3-state Potts chain, with J₁, J₃ and J₄

Each site of an infinite chain has a colour s, which is a, b or c. The energy is the sum over i of w = J₁δ(sᵢ₋₁, sᵢ) + J₃δ(sᵢ₋₃, sᵢ) + J₄δ(sᵢ₋₄, sᵢ). Bound the least energy per site, E₀, over all sequences, for (J₁, J₃, J₄) = (2, 1, 1), (−3, −2, 3), (3, 2, 1) and (−1, 2, −1).

The colours are equivalent, so after each step they are renamed in order of first appearance in the state. A sequence is a walk v → v′ on 14 states, the last four symbols, and w(x) is the cost of appending x. For any function u, u(v′) − u(v) telescopes, so E₀ ≥ min [w + u(v′) − u(v)] over all steps. Any cycle's mean cost is an upper bound, and the best u reaches the minimum mean cycle.

For (2, 1, 1), no step is cheaper than appending b to aaaa, so E₀ ≥ 0. Howard's policy iteration chooses one step p from each state, at first the cheapest. It keeps the best cycle, reroutes the states that miss it, and solves u(v) = w − (cycle mean) + u(v′) along p. The next round takes the steps of least w + u(v′). The table gives each round's p, after rerouting, and its u.

v | w(a) | w(b) | w(c) | p₁ | u₁ | p₂ | u₂
aaaa | 4 | 0 | 0 | b | −4/3 | b | −1
aaab | 2 | 2 | 0 | c | −1 | c | −3/4
aaba | 4 | 0 | 0 | b | −1/3 | b | −1/4
aabb | 2 | 2 | 0 | c | −1/3 | c | 0
aabc | 2 | 0 | 2 | b | −2/3 | b | −1/2
abaa | 3 | 1 | 0 | c | −1/3 | c | 0
abab | 1 | 3 | 0 | c | 0 | c | 0
abac | 1 | 1 | 2 | a | 1/3 | b | 1/4
abba | 3 | 1 | 0 | c | −1 | c | −3/4
abbb | 1 | 3 | 0 | c | −4/3 | c | −1
abbc | 1 | 1 | 2 | a | 0 | a | 1/4
abca | 3 | 1 | 0 | c | −2/3 | c | −1/2
abcb | 1 | 3 | 0 | c | −1/3 | c | −1/4
abcc | 1 | 1 | 2 | a | 2/3 | b | 0

Gaps are relative to the full range of the energy per site, from the minimum to the maximum mean cycle, 15/4.
Round 1: repeating (ababcbcac) gives E₀ ≤ 1/3. The worst step, abcc → abba, gives E₀ ≥ 1 − 1 − 2/3 = −2/3, a gap of 27%.
Round 2: repeating (ababcacabcbc) gives E₀ ≤ 1/4. Take u = u₂. Then no excess Δ = w + u(v′) − u(v) − 1/4 is negative:

v | u | Δ(a) | Δ(b) | Δ(c)
aaaa | −1 | 15/4 | 0 | 0
aaab | −3/4 | 9/4 | 5/2 | 0
aaba | −1/4 | 4 | 0 | 1/4
aabb | 0 | 1 | 3/4 | 0
aabc | −1/2 | 7/4 | 0 | 9/4
abaa | 0 | 7/4 | 0 | 0
abab | 0 | 3/4 | 11/4 | 0
abac | 1/4 | 1/4 | 0 | 3/2
abba | −3/4 | 7/2 | 5/4 | 0
abbb | −1 | 1 | 11/4 | 0
abbc | 1/4 | 0 | 1/4 | 3/2
abca | −1/2 | 13/4 | 3/4 | 0
abcb | −1/4 | 5/4 | 3 | 0
abcc | 0 | 1 | 0 | 3/4

Δ vanishes along abac → abca → abcb → abab → abac, which repeats (ababcacabcbc), so E₀ = J₃/4 = 1/4. No other cycle ties. Now vary J₃ alone. As E₀ is concave, certificates at the crossings and limits (not shown) prove the whole table.

a ground state | E₀ | range
(abc) | J₃ | J₃ ≤ 0
(ababcacabcbc) | J₃/4 | 0 ≤ J₃ ≤ 4/3
(ababcbcac) | 1/3 | J₃ ≥ 4/3

For (−3, −2, 3), no step is cheaper than appending b to abab, so E₀ ≥ −3 − 2 = −5.

v | w(a) | w(b) | w(c) | p₁ | u₁ | p₂ | u₂ | p₃ | u₃
aaaa | −2 | 0 | 0 | a | 0 | b | 0 | b | 0
aaab | 1 | −3 | 0 | b | −5 | b | −11/4 | b | −11/4
aaba | −2 | 0 | 0 | c | −3 | c | 0 | c | 0
aabb | 1 | −3 | 0 | b | −4 | b | −5/2 | b | −5/2
aabc | 1 | 0 | −3 | c | −5 | c | −11/4 | c | −11/4
abaa | 0 | −2 | 0 | b | −3 | b | 3/2 | c | 0
abab | 3 | −5 | 0 | b | −6 | b | −3/4 | b | −9/4
abac | 3 | −2 | −3 | c | −5 | c | −11/4 | c | −11/4
abba | 0 | −2 | 0 | b | −3 | b | 3/4 | c | 0
abbb | 3 | −5 | 0 | b | −3 | b | −9/4 | b | −9/4
abbc | 3 | −2 | −3 | c | −5 | c | −11/4 | c | −11/4
abca | 0 | −2 | 0 | c | −4 | c | 2 | a | 1/4
abcb | 3 | −5 | 0 | b | −6 | b | −3/4 | b | −9/4
abcc | 3 | −2 | −3 | c | −4 | c | −5/2 | c | −5/2

Gaps are relative to the full range, 23/4.
Round 1: repeating (a) gives E₀ ≤ −2. A worst step, aaaa → aaab, gives E₀ ≥ −5, a gap of 52%.
Round 2: repeating (aaaabbbb) gives E₀ ≤ −11/4. The worst step, abca → abcc, gives E₀ ≥ −5/2 − 2 = −9/2, a gap of 30%.
Round 3: repeating (aaaabbbb) gives E₀ ≤ −11/4. Take u = u₃. Then no excess Δ = w + u(v′) − u(v) + 11/4 is negative:

v | u | Δ(a) | Δ(b) | Δ(c)
aaaa | 0 | 3/4 | 0 | 0
aaab | −11/4 | 13/2 | 0 | 11/4
aaba | 0 | 3/4 | 1/2 | 0
aabb | −5/2 | 25/4 | 0 | 5/2
aabc | −11/4 | 27/4 | 13/4 | 0
abaa | 0 | 1/2 | 3/4 | 0
abab | −9/4 | 23/4 | 0 | 9/4
abac | −11/4 | 25/4 | 15/4 | 0
abba | 0 | 1/4 | 3/4 | 0
abbb | −9/4 | 21/4 | 0 | 9/4
abbc | −11/4 | 23/4 | 7/2 | 0
abca | 1/4 | 0 | 3/4 | 1/4
abcb | −9/4 | 21/4 | 0 | 11/4
abcc | −5/2 | 11/2 | 13/4 | 0

Δ vanishes along aaab → aabb → abbb → aaaa → aaab, which repeats (aaaabbbb), so E₀ = (3J₁ + J₃)/4 = −11/4. In all, 5 steps on 4 states lie on such cycles. The largest eigenvalue of their adjacency matrix is the root 1.1892 of x⁴ − 2, whose logarithm, 0.173, is the residual entropy per site. Now vary J₃ alone.

a ground state | E₀ | range
(a) | J₃ | J₃ ≤ −3
(aaaabbbb) | (J₃ − 9)/4 | −3 ≤ J₃ ≤ 1
(aaabbbccc) | −2 | J₃ ≥ 1

For (3, 2, 1), no step is cheaper than appending b to aaaa, so E₀ ≥ 0.

v | w(a) | w(b) | w(c) | p₁ | u₁
aaaa | 6 | 0 | 0 | b | −4/3
aaab | 3 | 3 | 0 | c | −1
aaba | 6 | 0 | 0 | b | −1/3
aabb | 3 | 3 | 0 | c | −1/3
aabc | 3 | 0 | 3 | b | −2/3
abaa | 4 | 2 | 0 | c | −1/3
abab | 1 | 5 | 0 | c | 0
abac | 1 | 2 | 3 | a | 1/3
abba | 4 | 2 | 0 | c | −1
abbb | 1 | 5 | 0 | c | −4/3
abbc | 1 | 2 | 3 | a | 0
abca | 4 | 2 | 0 | c | −2/3
abcb | 1 | 5 | 0 | c | −1/3
abcc | 1 | 2 | 3 | a | 2/3

Round 1: repeating (ababcbcac) gives E₀ ≤ 1/3. Take u = u₁. Then no excess Δ = w + u(v′) − u(v) − 1/3 is negative:

v | u | Δ(a) | Δ(b) | Δ(c)
aaaa | −4/3 | 17/3 | 0 | 0
aaab | −1 | 10/3 | 10/3 | 0
aaba | −1/3 | 17/3 | 0 | 1/3
aabb | −1/3 | 2 | 5/3 | 0
aabc | −2/3 | 8/3 | 0 | 4
abaa | −1/3 | 8/3 | 1 | 0
abab | 0 | 2/3 | 13/3 | 0
abac | 1/3 | 0 | 2/3 | 3
abba | −1 | 13/3 | 7/3 | 0
abbb | −4/3 | 1 | 14/3 | 0
abbc | 0 | 0 | 4/3 | 7/3
abca | −2/3 | 5 | 5/3 | 0
abcb | −1/3 | 4/3 | 14/3 | 0
abcc | 2/3 | 0 | 0 | 2/3

Δ vanishes along abac → abcb → abab → abac, which repeats (ababcbcac), so E₀ = J₄/3 = 1/3. No other cycle ties. Now vary J₃ alone.

a ground state | E₀ | range
(abc) | J₃ | J₃ ≤ 0
(ababcacabcbc) | J₃/4 | 0 ≤ J₃ ≤ 4/3
(ababcbcac) | 1/3 | J₃ ≥ 4/3

For (−1, 2, −1), no step is cheaper than appending a to abaa, so E₀ ≥ −1 − 1 = −2.

v | w(a) | w(b) | w(c) | p₁ | u₁
aaaa | 0 | 0 | 0 | b | 1
aaab | 1 | −1 | 0 | b | 0
aaba | 0 | 0 | 0 | a | 0
aabb | 1 | −1 | 0 | b | 0
aabc | 1 | 0 | −1 | c | 0
abaa | −2 | 2 | 0 | a | −1
abab | −1 | 1 | 0 | b | 1
abac | −1 | 2 | −1 | c | 0
abba | −2 | 2 | 0 | a | −1
abbb | −1 | 1 | 0 | a | 0
abbc | −1 | 2 | −1 | c | 0
abca | −2 | 2 | 0 | a | −1
abcb | −1 | 1 | 0 | a | 0
abcc | −1 | 2 | −1 | a | 0

Round 1: repeating (aaabbb) gives E₀ ≤ −1. Take u = u₁. Then no excess Δ = w + u(v′) − u(v) + 1 is negative:

v | u | Δ(a) | Δ(b) | Δ(c)
aaaa | 1 | 1 | 0 | 0
aaab | 0 | 2 | 0 | 1
aaba | 0 | 0 | 2 | 1
aabb | 0 | 1 | 0 | 1
aabc | 0 | 1 | 1 | 0
abaa | −1 | 0 | 3 | 2
abab | 1 | 0 | 0 | 0
abac | 0 | 0 | 2 | 0
abba | −1 | 0 | 4 | 2
abbb | 0 | 0 | 3 | 1
abbc | 0 | 0 | 3 | 0
abca | −1 | 0 | 3 | 2
abcb | 0 | 0 | 1 | 2
abcc | 0 | 0 | 2 | 0

Δ vanishes along abab → abab, which repeats (ab), so E₀ = J₄ = −1. The only other such cycles, (abac), (aaabbb) and (aabccabbc), share no state with it or each other, so there is no residual entropy. Now vary J₄ alone.

a ground state | E₀ | range
(ab) | J₄ | J₄ ≤ −1
(aaabbb) | (J₄ − 2)/3 | −1 ≤ J₄ ≤ 0
(aaabbbccc) | −2/3 | J₄ ≥ 0